The transverse-field Ising model on a strip of 9 edge-sharing triangles, at Γ = 1

With Pauli matrices on 11 sites, H = C − Γ Σ Xᵢ and C = Σ J ZᵢZⱼ over 19 bonds:
J = 2 on 3–4, 8–9
J = 1 on 2–3, 5–7, 9–10
J = −1 on 1–2, 1–3, 2–4, 3–5, 4–5, 4–6, 5–6, 6–7, 6–8, 7–8, 7–9, 8–10, 9–11, 10–11
Bound the lowest energy E₀.

Bounds are rounded outwards (lower ones down, upper ones up), and the values g(b) are rounded down before they are summed. Errors come from the printed bounds.

C is least, −11, in 24 configurations, such as {3,9} down, which frustrates 1–3, 3–5, 5–7, 7–9, 9–11. So −11 − 11×1 = −22 ≤ E₀ ≤ −11. Give each site half of its bonds' energy, of size at most ½Σ|J|. Xᵢ anticommutes with that, so E₀ ≥ −2×√(1² + 1²) − 2×√(1² + 1.5²) − 3×√(1² + 2²) − 4×√(1² + 2.5²) ≥ −23.913. That ignores frustration. Sharing out only 0.3C, and bounding the rest by C's minimum, E₀ ≥ −0.7×11 − 2×√(1² + 0.3²) − 2×√(1² + 0.45²) − 3×√(1² + 0.6²) − 4×√(1² + 0.75²) ≥ −20.480.

No off-diagonal element is positive, so E₀ ≥ min Hψ/ψ over configurations, for any ψ > 0 (Barta). Take ψ = r^(C/2) with r = 0.703. If flipping site i raises C by 2bᵢ, then Hψ/ψ = Σ g(bᵢ) with g(b) = −b/2 − 0.703ᵇ, which is at least −2.672 at b = 5, −2.245 at 4, −1.848 at 3, −1.495 at 2, −1.203 at 1, −1 at 0, −0.923 at −1, −1.024 at −2, −1.379 at −3, −2.095 at −4, −3.325 at −5. The worst configuration at each value of C:
C | configurations | down spins of the worst | Hψ/ψ
−11 | 24 | {3,9} | 2g(5) + g(4) + 2g(3) + 2g(1) + 4g(0) ≥ −17.691
−9 | 88 | {2,4…8} | g(5) + g(4) + 2g(3) + g(2) + 2g(1) + 3g(0) + g(−1) ≥ −16.437
−7 | 152 | {2,4,6,8,10} | 2g(5) + 2g(3) + 2g(1) + 3g(0) + 2g(−2) ≥ −16.494
−5 | 204 | {2,3,9} | g(5) + g(4) + 2g(3) + g(1) + 3g(0) + g(−1) + g(−2) + g(−3) ≥ −16.142
−3 | 260 | {3,6,9} | 4g(3) + 2g(1) + 2g(0) + 2g(−2) + g(−4) ≥ −15.941
−1 | 304 | {3,4,9} | g(5) + g(3) + g(2) + 2g(1) + 3g(0) + g(−2) + g(−3) + g(−5) ≥ −17.149
1 | 304 | {2,3,4,9} | g(5) + g(3) + g(2) + g(1) + 2g(0) + g(−1) + 2g(−2) + g(−3) + g(−5) ≥ −16.893
3 | 248 | {2,3,4,6,8,10} | g(5) + g(3) + g(1) + 2g(0) + 2g(−1) + 2g(−2) + g(−4) + g(−5) ≥ −17.037
5 | 192 | {2,3,4,6,9} | 2g(3) + g(1) + g(0) + 2g(−1) + 3g(−2) + g(−4) + g(−5) ≥ −16.237
7 | 152 | {1,2,5,6,7} | g(2) + 2g(1) + 2g(0) + 2g(−2) + 3g(−3) + g(−5) ≥ −15.411
9 | 88 | {3,4,8,9} | 2g(1) + 3g(0) + 2g(−2) + 2g(−3) + 2g(−5) ≥ −16.862
11 | 28 | {2,3,4,8,9} | g(1) + 2g(0) + g(−1) + 3g(−2) + 2g(−3) + 2g(−5) ≥ −16.606
13 | 4 | {2,3,4,6,8,9,10} | g(0) + 4g(−1) + 2g(−2) + 2g(−4) + 2g(−5) ≥ −17.58
So Barta's bound is E₀ ≥ −17.691.

The eigenvector certifies −16.18930 ≤ E₀ ≤ −16.18929. It has mean X ≈ 0.64, and weight ≈ 0.57 on the 24 minima of C. Optimized Barta and Rayleigh bounds, with sizes counted after symmetry, and errors from that upper end relative to the 5.18929 that it gains below −11:
  log ψ ∝ C (1 parameter): −17.683 (29%) and −15.773 (8.0%)
  a weight per bond (10 parameters): −16.691 (9.7%) and −15.990 (3.8%)
  + ZᵢZⱼ at distance 2 (18 parameters): −16.524 (6.5%) and −16.126 (1.2%)
  + all ZᵢZⱼ (30 parameters): −16.472 (5.4%) and −16.160 (0.56%)
  + any function of each bᵢ (41 parameters, 0.3 s): −16.306 (2.2%) and −16.174 (0.29%)
Minimizing ⟨H⟩ subject only to ⟨O†O⟩ ≥ 0 needs no enumeration. It gives −16.844 (13%; 96 moments) with O spanned by 1 and single Paulis, −16.808 (12%; 242 moments) with bond ZZ too and −16.221 (0.61%; 1772 moments, 1 s) with all bond strings.

The two simple lower bounds at other fields, each retuned, with wC shared out among the sites and the rest bounded by C's minimum:
Γ | w | anticommutation ≥ | r | Barta ≥ | E₀ ≤
0.25 | 0.1 | −13.40 | 0.52 | −12.37 | −11.96
3 | 0.9 | −39.44 | 0.857 | −36.32 | −34.98
10 | 1 | −112.15 | 0.9517 | −111.11 | −110.61